Two spin-½ fermions in a tilted box with a barrier, in one dimension

Two spin-½ fermions (ħ = m = 1) move in the continuum between hard walls at x = ±2, in the potential v(x) = 0.5x + 0.5χ[0.75, 1.25], where χ is 1 on its interval and 0 elsewhere. They have the Rydberg-dressed repulsion w(r) = 2/[1 + (r/2)⁶]. E is the lowest singlet, and E′ the lowest triplet.

Bounds, including those on w and one-particle levels, are rounded outwards (lower ones down, upper ones up). Gaps come from the printed numbers.

The lowest one-particle levels are:
orbital | free wavenumber | energy to first order in v | certified at least
1 | (1/4)π | 0.308 + 0.063 | 0.192
2 | (1/2)π | 1.234 + 0.119 | 1.376
3 | (3/4)π | 2.776 + 0.063 | 2.907
4 | π | 4.935 + 0.023 | 4.977
Dropping w gives E ≥ 2 × 0.192 = 0.384, and w ≥ w(4) ≥ 0.030 raises that to 0.414.

A preliminary trial state gives E ≤ 2.26. Bazley's inequality w ≥ P[P(w + c)⁻¹P]⁻¹P − c holds for any projection P and shift c > 0. If P keeps the orbital products with energy under the cutoff 2.26 + c, all others stay at or above 2.26, and a finite matrix gives the bound. For the orbitals (1,1) alone, ⟨w⟩ ≈ 1.909 would become 1/0.2572 − 2 ≈ 1.888 at c = 2. The cutoff 4.26 keeps (1,1), (1,2), (1,3) and (2,2), where 1/(w + 2) ≈ [[0.257, −0.007, −0.013, −0.014], [−0.007, 0.262, 0.020, 0.015], [−0.013, 0.020, 0.293, 0.033], [−0.014, 0.015, 0.033, 0.286]]. From unrounded entries and orbital energies, H becomes [[2.291, 0.078, 0.150, 0.166], [0.078, 3.424, −0.246, −0.169], [0.150, −0.246, 4.576, −0.383], [0.166, −0.169, −0.383, 4.313]], which gives 2.251. The final trial state's main configurations in the first eight orbitals have these uncertified weights.
orbitals | energy | in that matrix's lowest state | in the final trial state
(1,1) | 2 × 0.192 = 0.384 | 0.9707 | 0.9720
(2,2) | 2 × 1.376 = 2.752 | 0.0110 | 0.0100
(1,2) | 0.192 + 1.376 = 1.568 | 0.0100 | 0.0094
(1,3) | 0.192 + 2.907 = 3.099 | 0.0083 | 0.0076
(3,3) | 2 × 2.907 = 5.814 | left out | 0.0004
(2,4) | 1.376 + 4.977 = 6.353 | left out | 0.0004
all others | – | under 0.0005 | 0.0002

Rayleigh–Ritz gives upper bounds, and gaps are relative to w's effect, 1.87.
c | cutoff | states | lower | upper | gap | time
2 | 4.26 | 4 | 2.2517 | 2.2601 | 0.45% | 50 ms
10 | 12.26 | 14 | 2.25545 | 2.25561 | 0.0086% | 50 ms
30 | 32.26 | 39 | 2.2554990 | 2.2555032 | 0.00022% | 50 ms
So 2.2554990 ≤ E ≤ 2.2555032. The trial state has ⟨w⟩ ≈ 1.81 and largest natural occupations 1.9767, 0.0227, 0.0005, 0.0001.

The same method encloses the other state.
state | bound without w | main orbitals and weight | lower | upper | minus E
lowest triplet | 1.568 | (1,2), 94% | 2.9993243 | 2.9993322 | [0.7438211, 0.7438332]

Other repulsions give:
w | E | E′ − E
0.2/[1 + (r/2)⁶] | [0.57549, 0.57551] | [1.14709, 1.14712]
0.5/[1 + (r/2)⁶] | [0.86047, 0.86048] | [1.08921, 1.08924]
1/[1 + (r/2)⁶] | [1.33201, 1.33202] | [0.98447, 0.98450]
3/[1 + (r/2)⁶] | [3.12844, 3.12846] | [0.47639, 0.47643]